Building the Kantorovich potential of four electrons on 13 sites of a simple cubic lattice

A finite lattice model has four electrons, at most one per site. The sites are A (2,2,0), B (2,2,1), C (1,0,2), D (1,1,2), E (0,2,2), F (2,2,2), G (1,3,2), H (1,0,3), J (1,1,3), K (2,2,3), L (1,1,4), M (1,2,4), P (2,2,4). The Coulomb pair energy 100/r is rounded to w = 100, 71, 58, 50, 45, 41, 35, 33, 32, 30, 27, 25, 24, 24 at squared distances r² = 1, 2, 3, 4, 5, 6, 8, 9, 10, 11, 14, 16, 17, 18. The mean occupations are ρ = A 0.2, B 0.2, C 0.2, D 0.2, E 0.2, F 0.2, G 0.2, H 0.4, J 0.4, K 0.2, L 0.8, M 0.4, P 0.4. A plan is a mixture of configurations (lists of occupied sites) with these means, and V is the least mean repulsion of any plan. No quantum state with these occupations has less.

The pair energies are
    B  C   D  E   F  G   H   J   K   L   M   P
A 100 33  41 35  50 41  27  30  33  24  24  25
B     41  58 45 100 58  33  41  50  30  32  33
C        100 45  45 33 100  71  41  45  35  33
D            71  71 50  71 100  58  50  45  41
E                50 71  41  58  45  41  45  35
F                   71  41  58 100  41  45  50
G                       32  45  58  35  45  41
H                          100  45  71  45  41
J                               71 100  71  58
K                                   58  71 100
L                                      100  71
M                                          100

Given any potential u on the sites, call a configuration's repulsion minus its sum of u its net energy. If c is the lowest of the 715 net energies, averaging gives V ≥ c + Σ u_i ρ_i. Start from the Fermi–Amaldi potential, 3/4 of Σ_{j≠i} w_ij ρ_j, rounded: u = A 96, B 128, C 149, D 174, E 133, F 156, G 127, H 157, J 200, K 179, L 151, M 176, P 156. The lowest is BHKM, with c = 276 − 128 − 157 − 179 − 176 = −364, so V ≥ −364 + 624.8 = 260.8.

If every lowest configuration has at most k electrons in a set S, but ρ(S) > k, raising u on S by δ gains δ(ρ(S) − k), until a fuller configuration ties. Each step scans many sets for an S with a large gain. It lists the configurations that are lowest, then one that ties with them soonest and its present net energy.
1. S = DELP has ρ = 1.6 but gets none from BHKM. BCJP has 1 there, at 277 − 128 − 149 − 200 − 156 = −356, so δ = 8. Now u = (96, 128, 149, 182, 141, 156, 127, 157, 200, 179, 159, 176, 164), c = −364, V ≥ 273.6.
2. S = HJL has ρ = 1.6 but gets 1 from BCJP, BHKM. BHJP has 2 there, at 306 − 128 − 157 − 200 − 164 = −343, so δ = 21. Now u = (96, 128, 149, 182, 141, 156, 127, 178, 221, 179, 180, 176, 164), c = −385, V ≥ 286.2.
3. S = LMP has ρ = 1.6 but gets 1 from BCJP, BHJP, BHKM. BDLP has 2 there, at 283 − 128 − 182 − 180 − 164 = −371, so δ = 14. Now u = (96, 128, 149, 182, 141, 156, 127, 178, 221, 179, 194, 190, 178), c = −399, V ≥ 294.6.
4. S = FJKL has ρ = 1.6 but gets 1 from BCJP, BDLP, BHJP, BHKM, BHLP. BHKL has 2 there, at 287 − 128 − 178 − 179 − 194 = −392, so δ = 7. Now u = (96, 128, 149, 182, 141, 163, 127, 178, 228, 186, 201, 190, 178), c = −406, V ≥ 298.8.
5. S = LM has ρ = 1.2 but gets at most 1 from BCJP, BDLP, BHJP, BHKL, BHKM, BHLP, CFLP. CFLM has 2 there, at 311 − 149 − 163 − 201 − 190 = −392, so δ = 14. Now u = (96, 128, 149, 182, 141, 163, 127, 178, 228, 186, 215, 204, 178), c = −420, V ≥ 301.6.
6. S = GJL has ρ = 1.4 but gets at most 1 from BDLP, BHKL, BHKM, BHLP, CFLM, CFLP. BJLP has 2 there, at 333 − 128 − 228 − 215 − 178 = −416, so δ = 4. Now u = (96, 128, 149, 182, 141, 163, 131, 178, 232, 186, 219, 204, 178), c = −424, V ≥ 303.2.
7. S = AGHJLM has ρ = 2.4 but gets at most 2 from BDLP, BHKL, BHLP, BJLP, CFLM, CFLP. AHKL has 3 there, at 258 − 96 − 178 − 186 − 219 = −421, so δ = 3. Now u = (99, 128, 149, 182, 141, 163, 134, 181, 235, 186, 222, 207, 178), c = −430, V ≥ 304.4.
8. S = ACEGHJLMP has ρ = 3.2 but gets at most 3 from AHKL, BHKL, BHLP, BJLP, CFLM, FHLM. ACJM has 4 there, at 264 − 99 − 149 − 235 − 207 = −426, so δ = 4. Now u = (103, 128, 153, 182, 145, 163, 138, 185, 239, 186, 226, 211, 182), c = −442, V ≥ 305.2.
9. S = DEG has ρ = 0.6 but gets none from ACJM, AHKL, AJLP, BHLP, BJLP, CFLM, FHLM. ADLP has 1 there, at 252 − 103 − 182 − 226 − 182 = −441, so δ = 1. Now u = (103, 128, 153, 183, 146, 163, 139, 185, 239, 186, 226, 211, 182), c = −442, V ≥ 305.8.

The lowest configurations can now be mixed into ρ, and such a plan attains the bound:
probability | configuration | repulsion | sum of u
0.2 | ACJM | 33 + 30 + 24 + 71 + 35 + 71 = 264 | 706
0.2 | BJLP | 41 + 30 + 33 + 100 + 58 + 71 = 333 | 775
0.2 | DGLP | 50 + 50 + 41 + 35 + 41 + 71 = 288 | 730
0.2 | EHKL | 41 + 45 + 41 + 45 + 71 + 58 = 301 | 743
0.2 | FHLM | 41 + 41 + 45 + 71 + 45 + 100 = 343 | 785
Hence V = 0.2·264 + 0.2·333 + 0.2·288 + 0.2·301 + 0.2·343 = 305.8, which is 110.76 below the mean field, Σ_{i<j} w_ij ρ_i ρ_j = 416.56. Relative to that 110.76, the gap was 41% initially, 18% after step 2, 3.8% after step 5, 1.3% after step 7 and 0.54% after step 8.